The minimal polynomial of the Majorana–Hubbard model on a graph of six sites and six bonds

The γᵢ are Hermitian, with γᵢγⱼ + γⱼγᵢ = 2δᵢⱼ, and act on 8 states, of both fermion parities. A string is a Hermitian product such as iγ₁γ₂, and squares to 1. Without writing a matrix, find the lowest eigenvalue E₀ of
  (a) H = −iγ₁γ₂ + iγ₂γ₃ + 3iγ₂γ₄ + 3iγ₃γ₅ + iγ₄γ₅ − iγ₅γ₆ + 3γ₂γ₃γ₄γ₅
  (b) H = iγ₁γ₂ + iγ₂γ₃ + iγ₂γ₄ + iγ₃γ₅ + iγ₄γ₅ + iγ₅γ₆ + γ₂γ₃γ₄γ₅

Bounds are rounded outwards (lower ones down, upper ones up). Percentages come from the rounded numbers as printed, and are rounded up.

(a) In H², only commuting pairs leave cross terms:
  2(−iγ₁γ₂)(3iγ₃γ₅) = 6γ₁γ₂γ₃γ₅
  2(−iγ₁γ₂)(iγ₄γ₅) = 2γ₁γ₂γ₄γ₅
  2(−iγ₁γ₂)(−iγ₅γ₆) = −2γ₁γ₂γ₅γ₆
  2(iγ₂γ₃)(iγ₄γ₅) = −2γ₂γ₃γ₄γ₅
  2(iγ₂γ₃)(−iγ₅γ₆) = 2γ₂γ₃γ₅γ₆
  2(iγ₂γ₃)(3γ₂γ₃γ₄γ₅) = −6iγ₄γ₅
  2(3iγ₂γ₄)(3iγ₃γ₅) = 18γ₂γ₃γ₄γ₅
  2(3iγ₂γ₄)(−iγ₅γ₆) = 6γ₂γ₄γ₅γ₆
  2(3iγ₂γ₄)(3γ₂γ₃γ₄γ₅) = 18iγ₃γ₅
  2(3iγ₃γ₅)(3γ₂γ₃γ₄γ₅) = 18iγ₂γ₄
  2(iγ₄γ₅)(3γ₂γ₃γ₄γ₅) = −6iγ₂γ₃
Multiplying on,
  H² = 31 + 6γ₁γ₂γ₃γ₅ + 2γ₁γ₂γ₄γ₅ − 2γ₁γ₂γ₅γ₆ + 16γ₂γ₃γ₄γ₅ + 2γ₂γ₃γ₅γ₆ − 6iγ₄γ₅ + 6γ₂γ₄γ₅γ₆ + 18iγ₃γ₅ + 18iγ₂γ₄ − 6iγ₂γ₃
  H³ = 144 − 53iγ₁γ₂ + 35iγ₂γ₃ + 201iγ₂γ₄ + 201iγ₃γ₅ + 35iγ₄γ₅ − 53iγ₅γ₆ + 213γ₂γ₃γ₄γ₅ − 12iγ₁γ₅ + 6γ₁γ₃γ₄γ₆ − 12iγ₂γ₆ − 6γ₁γ₂γ₄γ₅ + 18γ₁γ₂γ₃γ₅ + 18γ₂γ₄γ₅γ₆ − 6γ₂γ₃γ₅γ₆
  H⁴ = 2021 + 372γ₁γ₂γ₃γ₅ + 124γ₁γ₂γ₄γ₅ − 124γ₁γ₂γ₅γ₆ + 1568γ₂γ₃γ₄γ₅ + 124γ₂γ₃γ₅γ₆ − 180iγ₄γ₅ + 372γ₂γ₄γ₅γ₆ + 1692iγ₃γ₅ + 1692iγ₂γ₄ − 180iγ₂γ₃ − 192iγ₁γ₂ − 192iγ₅γ₆

Try H⁴ = a + bH + cH² + dH³. Four of the coefficients require
  γ₁γ₂γ₅γ₆: −2c = −124
  iγ₁γ₅: −12d = 0
  iγ₁γ₂: −b − 53d = −192
  constant: a + 31c + 144d = 2021
The only solution is a = 99, b = 192, c = 62, d = 0, and it fits every string. No lower degree works, so the eigenvalues are exactly the roots of x⁴ − 62x² − 192x − 99 = (x + 3)(x³ − 3x² − 53x − 33). At x = −5.52 − u, x³ − 3x² − 53x − 33 is −(u³ + 19.56u² + 71.5312u + 0.0478…), which has no zero for u ≥ 0, and at x = −5.51 it has the other sign, about 0.67. The factor x + 3 vanishes at −3. So the lowest root lies between −5.52 and −5.51.

For comparison, start from the uniform mixture with iγ₂γ₄ = 1, iγ₃γ₅ = −1. With c = cos θ and s = sin θ, U = exp(iθG/2) has U†PU = cP + i·sPG if P anticommutes with G. Apply U in turn for
  G = iγ₃γ₄, c₁ = 3/5, s₁ = 4/5
  G = iγ₂γ₅, c₂ = 4/5, s₂ = 3/5
  G = γ₂γ₃γ₄γ₆, c₃ = 24/25, s₃ = 7/25
  G = γ₁γ₃γ₄γ₅, c₄ = 40/41, s₄ = −9/41
Only products of the fixed strings have nonzero means in the starting state, so ⟨iγ₁γ₂⟩ = −c₃s₄ = 216/1025, ⟨iγ₂γ₃⟩ = −s₁c₂c₄ − c₁s₂c₄ = −40/41, ⟨iγ₂γ₄⟩ = c₁c₂c₄ − s₁s₂c₄ = 0, ⟨iγ₃γ₅⟩ = −c₁c₂c₃ + s₁s₂c₃ = 0, ⟨iγ₄γ₅⟩ = −s₁c₂c₃ − c₁s₂c₃ = −24/25, ⟨iγ₅γ₆⟩ = s₃c₄ = 56/205, ⟨γ₂γ₃γ₄γ₅⟩ = −c₃c₄ = −192/205. This gives ⟨H⟩ = −216/1025 − 40/41 − 24/25 − 56/205 + 3·(−192/205) = −1072/205 ≤ −5.2292. So −5.52 ≤ E₀ ≤ −5.51, and that state misses at most 5.3% of E₀.

(b) The cross terms are
  2(iγ₁γ₂)(iγ₃γ₅) = −2γ₁γ₂γ₃γ₅
  2(iγ₁γ₂)(iγ₄γ₅) = −2γ₁γ₂γ₄γ₅
  2(iγ₁γ₂)(iγ₅γ₆) = −2γ₁γ₂γ₅γ₆
  2(iγ₂γ₃)(iγ₄γ₅) = −2γ₂γ₃γ₄γ₅
  2(iγ₂γ₃)(iγ₅γ₆) = −2γ₂γ₃γ₅γ₆
  2(iγ₂γ₃)(γ₂γ₃γ₄γ₅) = −2iγ₄γ₅
  2(iγ₂γ₄)(iγ₃γ₅) = 2γ₂γ₃γ₄γ₅
  2(iγ₂γ₄)(iγ₅γ₆) = −2γ₂γ₄γ₅γ₆
  2(iγ₂γ₄)(γ₂γ₃γ₄γ₅) = 2iγ₃γ₅
  2(iγ₃γ₅)(γ₂γ₃γ₄γ₅) = 2iγ₂γ₄
  2(iγ₄γ₅)(γ₂γ₃γ₄γ₅) = −2iγ₂γ₃
Multiplying on,
  H² = 7 − 2γ₁γ₂γ₃γ₅ − 2γ₁γ₂γ₄γ₅ − 2γ₁γ₂γ₅γ₆ − 2γ₂γ₃γ₅γ₆ − 2iγ₄γ₅ − 2γ₂γ₄γ₅γ₆ + 2iγ₃γ₅ + 2iγ₂γ₄ − 2iγ₂γ₃
  H³ = 13iγ₁γ₂ + 11iγ₂γ₃ + 11iγ₂γ₄ + 11iγ₃γ₅ + 11iγ₄γ₅ + 13iγ₅γ₆ + 15γ₂γ₃γ₄γ₅ + 4iγ₁γ₅ + 2γ₁γ₃γ₄γ₆ + 4iγ₂γ₆ + 2γ₁γ₂γ₄γ₅ − 2γ₁γ₂γ₃γ₅ − 2γ₂γ₄γ₅γ₆ + 2γ₂γ₃γ₅γ₆
  H⁴ = 85 − 28γ₁γ₂γ₃γ₅ − 28γ₁γ₂γ₄γ₅ − 28γ₁γ₂γ₅γ₆ − 28γ₂γ₃γ₅γ₆ − 28iγ₄γ₅ − 28γ₂γ₄γ₅γ₆ + 28iγ₃γ₅ + 28iγ₂γ₄ − 28iγ₂γ₃

Try H⁴ = a + bH + cH² + dH³. Four of the coefficients require
  γ₁γ₂γ₅γ₆: −2c = −28
  iγ₁γ₅: 4d = 0
  constant: a + 7c = 85
  iγ₁γ₂: b + 13d = 0
The only solution is a = −13, b = 0, c = 14, d = 0, which fits every string and gives x⁴ − 14x² + 13 = (x − 1)(x + 1)(x² − 13). The lowest root is −√13 ≈ −3.6056.

Dividing out that root leaves q(x) = x³ − √13 x² − x + √13, with q(E₀) = −24√13, and the projector on the lowest level is
  q(H)/q(E₀) = (1/4)[1 − (2i√13/13)γ₁γ₂ + (−i/3 − 5i√13/39)γ₂γ₃ + (i/3 − 5i√13/39)γ₂γ₄ + (i/3 − 5i√13/39)γ₃γ₅ + (−i/3 − 5i√13/39)γ₄γ₅ − (2i√13/13)γ₅γ₆ − (7√13/39)γ₂γ₃γ₄γ₅ + (−1/3 + √13/39)γ₁γ₂γ₃γ₅ + (−1/3 − √13/39)γ₁γ₂γ₄γ₅ − (1/3)γ₁γ₂γ₅γ₆ + (−1/3 − √13/39)γ₂γ₃γ₅γ₆ + (−1/3 + √13/39)γ₂γ₄γ₅γ₆ − (2i√13/39)γ₁γ₅ − (√13/39)γ₁γ₃γ₄γ₆ − (2i√13/39)γ₂γ₆].
Its trace is 8·(1/4) = 2, the number of ground states, and each coefficient in the bracket is that string's mean over them. As a check, ⟨H⟩ = −2√13/13 − 1/3 − 5√13/39 + 1/3 − 5√13/39 + 1/3 − 5√13/39 − 1/3 − 5√13/39 − 2√13/13 − 7√13/39 = −√13.